Building Bazley's bound for ¹Σ⁺, ³Σ⁺ and ³Π in LiHe₂H⁶⁺ (line, R = 1.25 bohr)

Two electrons move in the continuum around fixed nuclei: He(1), Li, He(2) and H lie on a line in that order, with spacing R, where R = 1.25. In atomic units Ĥ = h₁ + h₂ + 1/r₁₂, with h = −∇²/2 − 2/r_He(1) − 3/r_Li − 2/r_He(2) − 1/r_H. Energies omit the nuclear repulsion, 2/1.25 + 2·6/1.25 + 3/2.5 + 4/2.5 + 2/3.75 ≈ 14.533. The point group is C∞v, of whose rotations about the z axis only multiples of 45° are used to sort the states. In each of the sectors ¹Σ⁺ (totally symmetric), ³Σ⁺ and ³Π (transforming like x), the levels are E₀ ≤ E₁ ≤ …, with each multiplet counted once. Which configurations carry the lower bound on E₀?

Bounds are rounded outwards (lower ones down, upper ones up). Gaps and percentages come from the printed numbers.

The states of h below −1.51 are counted by the eigenvalues above 1 of its Birman–Schwinger kernel. Expanding that in 2024 Sturmians, with a bound on the rest, shows that eigenvalue number 29 is at most 0.983, so there are only 28: 10×σ + 5×π + 3×δ + φ. Gaussian orbitals |i⟩ approximate those, and 3×π + 5×σ + δ more, marked °, allow for correlation. Bounds on their residuals prove h ≥ Σ eᵢ|i⟩⟨i| − 1.51(1 − P), where P projects on all 41. These are the main ones used below, with their radius about the centre of charge, their mean inverse distance from each kind of centre (which shows where they sit) and their e:

orbital | √⟨r²⟩ | ⟨1/r_He(1)⟩ | ⟨1/r_Li⟩ | ⟨1/r_He(2)⟩ | ⟨1/r_H⟩ | e
1σ | 0.666 | 0.82 | 2.94 | 0.85 | 0.41 | −8.151
2σ | 1.21 | 0.76 | 0.92 | 1.85 | 0.67 | −5.789
3σ | 1.56 | 1.82 | 1.06 | 0.79 | 0.41 | −5.091
1π | 1.32 | 0.63 | 0.99 | 0.71 | 0.41 | −3.995
4σ | 2.0 | 0.41 | 0.74 | 0.83 | 1.16 | −3.352
5σ | 1.9 | 0.60 | 0.71 | 0.72 | 0.50 | −3.192
2π | 1.8 | 0.60 | 0.64 | 0.69 | 0.49 | −2.990
6σ | 2.5 | 0.77 | 0.70 | 0.55 | 0.39 | −2.476
3π | 2.5 | 0.49 | 0.59 | 0.48 | 0.40 | −2.331
4π | 2.5 | 0.46 | 0.47 | 0.47 | 0.41 | −2.033
8σ | 2.9 | 0.37 | 0.59 | 0.53 | 0.56 | −1.964
6π° | 1.9 | 0.66 | 1.28 | 0.64 | 0.38 | −1.360
13σ° | 2.0 | 0.58 | 1.86 | 1.32 | 0.58 | −0.756

Without repulsion a configuration has its bare energy, the sum of its e. A state with an electron outside P is only known to lie above −8.151 − 1.51 = −9.661, a ceiling on every bound from these orbitals. Bazley's projection restores part of the repulsion: by Cauchy–Schwarz, 1/r₁₂ is at least the operator that is (Q r₁₂ Q)⁻¹ on a set Q of configurations and 0 elsewhere, so that replacement lowers every level. A bound is set either by an eigenvalue of the matrix inside Q or by something left outside. Q starts from the lowest configuration. Each later step adds the lowest one outside if that holds the bound down, and otherwise the one that gains most at that step. The first few give a certificate: with their bare energies D on a diagonal and a rounded matrix M ≥ Q r₁₂ Q, completing squares in D + M⁻¹ − x leaves as many negative ones as there are eigenvalues below x. That is done with the exact M⁻¹ and shown rounded, without terms under 0.0005, and rounding M and x can leave it a little below the table's row for the same configurations. The conclusions use each table's last row, and not these short certificates.

¹Σ⁺ has 15·16/2 (σ⊗σ) + 8·9/2 (π⊗π) + 4·5/2 (δ⊗δ) + 1·2/2 (φ⊗φ) = 167 configurations. From above, 256 correlated Gaussians give −14.6349, which leaves 1.6671 to recover from bare (1σ)².

added to Q | its bare energy | bound set by | E₀ ≥ | recovered
(1σ)² | −8.151 − 8.151 = −16.302 | Q's matrix | −14.977 | 79.5%
1σ 3σ | −8.151 − 5.091 = −13.242 | Q's matrix | −14.928 | 82.4%
1σ 5σ | −8.151 − 3.192 = −11.343 | Q's matrix | −14.919 | 83.0%
1σ 4σ | −8.151 − 3.352 = −11.503 | Q's matrix | −14.908 | 83.6%
1σ 13σ° | −8.151 − 0.756 = −8.907 | Q's matrix | −14.897 | 84.3%
1σ 8σ | −8.151 − 1.964 = −10.115 | Q's matrix | −14.882 | 85.2%
1σ 2σ | −8.151 − 5.789 = −13.940 | Q's matrix | −14.872 | 85.8%
all 167 |  | Q's matrix | −14.768 | 92.0%

For the first three, with x = −14.922:

rows of M | rows of M⁻¹, to four decimals | diagonal of D + M⁻¹ − x
0.756  −0.231  −0.106 | 1.4038  0.2304  0.0756 | 0.0238
−0.231  1.394  0.040 | 0.2304  0.7556  −0.0031 | 2.4356
−0.106  0.040  1.847 | 0.0756  −0.0031  0.5458 | 4.1248

The quadratic form is about 4.125(v₃ + 0.018v₁ − 0.001v₂)² + 2.436(v₂ + 0.095v₁)² + 0.0006v₁². Outside Q nothing is below 1σ 2σ at −13.940, so E₀ ≥ −14.922, against the table's −14.919.

³Σ⁺ has 15·14/2 (σ⊗σ) + 8·7/2 (π⊗π) + 4·3/2 (δ⊗δ) = 139 configurations. From above, 256 correlated Gaussians give −13.1699, which leaves 0.7701 to recover from bare 1σ 2σ.

added to Q | its bare energy | bound set by | E₀ ≥ | recovered
1σ 2σ | −8.151 − 5.789 = −13.940 | Q's matrix | −13.256 | 88.8%
2σ 3σ | −5.789 − 5.091 = −10.880 | 1σ 3σ | −13.242 | 90.6%
1σ 3σ | −8.151 − 5.091 = −13.242 | Q's matrix | −13.240 | 90.9%
1σ 4σ | −8.151 − 3.352 = −11.503 | Q's matrix | −13.228 | 92.5%
3σ 4σ | −5.091 − 3.352 = −8.443 | Q's matrix | −13.225 | 92.8%
2σ 6σ | −5.789 − 2.476 = −8.265 | Q's matrix | −13.223 | 93.1%
1σ 5σ | −8.151 − 3.192 = −11.343 | Q's matrix | −13.221 | 93.4%
all 139 |  | Q's matrix | −13.189 | 97.5%

For the first three, with x = −13.241:

rows of M | rows of M⁻¹, to four decimals | diagonal of D + M⁻¹ − x
1.462  −0.307  −0.029 | 0.7037  0.0919  0.0208 | 0.0047
−0.307  2.376  −0.109 | 0.0919  0.4343  0.0341 | 2.7953
−0.029  −0.109  1.465 | 0.0208  0.0341  0.6855 | 0.6845

The quadratic form is about 2.795(v₂ + 0.033v₁ + 0.012v₃)² + 0.684(v₃ + 0.029v₁)² + 0.0011v₁². Outside Q nothing is below 1σ 4σ at −11.503, so E₀ ≥ −13.241, against the table's −13.240.

³Π has 15·8 (σ⊗π) + 8·4 (π⊗δ) + 4·1 (δ⊗φ) = 156 configurations. From above, 256 correlated Gaussians give −11.3353, which leaves 0.8107 to recover from bare 1σ 1π.

added to Q | its bare energy | bound set by | E₀ ≥ | recovered
1σ 1π | −8.151 − 3.995 = −12.146 | Q's matrix | −11.431 | 88.2%
1σ 3π | −8.151 − 2.331 = −10.482 | Q's matrix | −11.413 | 90.4%
1σ 6π° | −8.151 − 1.360 = −9.511 | Q's matrix | −11.403 | 91.6%
3σ 1π | −5.091 − 3.995 = −9.086 | Q's matrix | −11.398 | 92.3%
1π 5σ | −3.995 − 3.192 = −7.187 | Q's matrix | −11.394 | 92.8%
2σ 2π | −5.789 − 2.990 = −8.779 | Q's matrix | −11.392 | 93.0%
1σ 4π | −8.151 − 2.033 = −10.184 | Q's matrix | −11.390 | 93.3%
all 156 |  | Q's matrix | −11.357 | 97.3%

For the first three, with x = −11.404:

rows of M | rows of M⁻¹, to four decimals | diagonal of D + M⁻¹ − x
1.399  −0.342  −0.139 | 0.7613  0.1418  0.1193 | 0.0193
−0.342  2.373  −0.638 | 0.1418  0.4969  0.2047 | 1.4189
−0.139  −0.638  1.645 | 0.1193  0.2047  0.6974 | 2.5904

The quadratic form is about 2.590(v₃ + 0.046v₁ + 0.079v₂)² + 1.403(v₂ + 0.094v₁)² + 0.0013v₁². Outside Q nothing is below 1σ 2π at −11.141, so E₀ ≥ −11.404, against the table's −11.403.

Taking out of the full Q every configuration with an orbital of one symmetry lowers the bounds by:

orbitals | ¹Σ⁺ | ³Σ⁺ | ³Π
σ | 1.534 (to bare (1σ)²) | 0.751 (to bare 1σ 2σ) | 0.789 (to bare 1σ 1π)
π | 0.037 | 0.005 | 0.789 (to bare 1σ 1π)
δ | 0.001 | under 0.001 | 0.008
φ | under 0.001 | unused | under 0.001

The full bounds took 28 s. In the vector that attains each (uncertified), the slack comes from the projected repulsion and from replacing h by e. Those two parts reach from the unrounded bound up to that vector's own true energy, and so need not add up to the gap to the Gaussians' upper bound. That gap is also given relative to the ionization energy (the ion's ground energy, from a separate trial function, less this level's upper bound: −8.143 + 14.634 = 6.491 for ¹Σ⁺, −8.143 + 13.169 = 5.026 for ³Σ⁺, −8.143 + 11.335 = 3.192 for ³Π).

sector | leading weights | true − projected repulsion | ⟨h₁ + h₂⟩ − bare | gap
¹Σ⁺ | (1σ)² 0.973, 1σ 3σ 0.015, 1σ 2σ 0.0055 | 1.5735 − 1.4385 = 0.1350 | 0.0177 | 0.1331 (2.1%)
³Σ⁺ | 1σ 2σ 0.993, 1σ 4σ 0.0026, 2σ 3σ 0.0018 | 0.7399 − 0.7316 = 0.0083 | 0.0115 | 0.0191 (0.38%)
³Π | 1σ 1π 0.981, 1σ 3π 0.011, 1σ 2π 0.0023 | 0.7650 − 0.7540 = 0.0110 | 0.0132 | 0.0217 (0.68%)